Spin-polarized electrons in the n = 0 Landau level at ν = 2/5 with Rytova–Keldysh repulsion: bounds in the thermodynamic limit

Spin-polarized electrons are restricted to the n = 0 Landau level of the infinite plane, at filling ν = 2/5. In units of the magnetic length ℓ and e²/ℓ, the potential's Fourier transform is 2πf(q)/q with f = 1/(1 + q), the level's form factor is F(q) exp(−q²/4) with F = 1, and a uniform background cancels the q = 0 term. Bound e, the least energy per particle of a translation-invariant state.

Bounds are rounded outwards (lower ones down, upper ones up). Gaps come from the printed numbers.

A full level has the exchange energy −X, with X = ½∫ f F² exp(−q²/2) dq ≈ 0.38532 (rounded up), and uniform Hartree–Fock has e₀ = −νX ≈ −0.1541. Fourier components b_G of the local filling add Σ b_G² U(G)/(2ν), where U is the direct minus the exchange potential. These periodic states (the crystals are triangular), averaged over translations, bound e from above. Each shows its first shells with |b_G| > 0.002, with U at the unrounded G, and r collects the other shells and the rounding.
Stripes of wave number 1.45, G ≈ 1.45, 2.90, 4.35: e₀ + (5/4)·[2·0.303²·(−0.469) + 2·0.094²·(−0.333) + 2·0.062²·(−0.226) + r] ≤ −0.274, with r ≈ −0.0027.
Electron crystal, G ≈ 1.70, 2.95, 3.41: e₀ + (5/4)·[6·0.193²·(−0.466) + 6·0.048²·(−0.327) + 6·0.018²·(−0.286) + r] ≤ −0.2909, with r ≈ −0.00024.
Two-electron bubbles, G ≈ 1.20, 2.09, 2.41: e₀ + (5/4)·[6·0.177²·(−0.436) + 6·0.012²·(−0.429) + 6·0.042²·(−0.389) + r] ≤ −0.277, with r ≈ −0.012.
Three-electron bubbles, G ≈ 0.98, 1.70, 1.97: e₀ + (5/4)·[6·0.174²·(−0.346) + 6·0.019²·(−0.466) + 6·0.047²·(−0.442) + r] ≤ −0.256, with r ≈ −0.012.

The pair projector on relative angular momentum m has the Fourier transform 4π L_m(q²) exp(−q²/2), with Laguerre's L_m. A positive-definite interaction costs at least its Hartree energy less its self-energy, which for that projector is ν − (−1)^m per particle. Pairs with even m don't occur, so their energies can be changed freely, and the others can be lowered. So add any pair energies w_m with w_m ≤ 0 for odd m and P(q) = f F² + 2q Σ w_m L_m(q²) ≥ 0 for q ≥ 0. Then e ≥ −X − (3/5) Σ_even w_m + (7/5) Σ_odd w_m.
With w₀, …, w₂ = −0.152, −0.024, 0, Σ w_m L_m(x) = −0.176 + 0.024 x, at x = q². An exact root count shows P ≥ 0, with a local minimum of 0.0033 at q ≈ 1.82. So e ≥ −0.38532 + (−3/5)·(−0.152) + (7/5)·(−0.024) ≥ −0.3278.
With w₀, …, w₄ = −0.179, −0.0346, −0.0057, 0, 0.001, Σ w_m L_m(x) = −0.2183 + 0.042 x + 0.0003 x²/2! − 0.004 x³/3! + 0.001 x⁴/4!, at x = q². An exact root count shows P ≥ 0, with local minima of 0.00023 at q ≈ 1.71 and 0.0053 at q ≈ 2.99. So e ≥ −0.38532 + (−3/5)·(−0.1837) + (7/5)·(−0.0346) ≥ −0.3236.

The table gives the best such bound, with w_m to six places, as more m are used, so its rows are separate certificates that can beat the more coarsely rounded working above. It also describes the dual optimum (uncertified): the rings where P = 0, which carry all its structure factor, and its pairs per particle in each channel, which would be 4/5 without correlations.
m ≤ | e ≥ | gap | first rings, q | pairs, m = 1, 3, … | time
0 | −0.3854 | 69% | – | – | 60 ms
2 | −0.3272 | 27% | 1.82 | 0 | 80 ms
4 | −0.3235 | 24% | 1.71, 3.01 | 0, 0.89 | 0.2 s
6 | −0.3235 | 24% | 1.72, 3.01 | 0, 0.89, 2.73 | 0.2 s
8 | −0.3235 | 24% | 1.71, 3.01 | 0, 0.89, 2.69, 0 | 0.3 s
12 | −0.3230 | 23% | 1.68, 2.51, 3.18 | 0, 1.02, 2.15, 0.09 | 0.2 s
20 | −0.3230 | 23% | 1.68, 2.50, 3.17 | 0, 1.02, 2.15, 0.09 | 0.3 s
32 | −0.3229 | 23% | 1.67, 2.34, 2.76 | 0, 1.03, 2.11, 0.10 | 0.6 s
So −0.3229 ≤ e ≤ −0.2909, with the lower bound from the row m ≤ 32, whose own certificate isn't printed. Gaps are shares of e₀ − (−0.2909) = 0.1368, and include the trial state's error.

Other fillings, with m ≤ 20:
ν | e ≥ | e ≤ | best state tried
1/6 | −0.2448 | −0.2349 | electron crystal
1/4 | −0.2813 | −0.2635 | electron crystal
1/3 | −0.3073 | −0.2810 | electron crystal
1/2 | −0.3412 | −0.3030 | electron crystal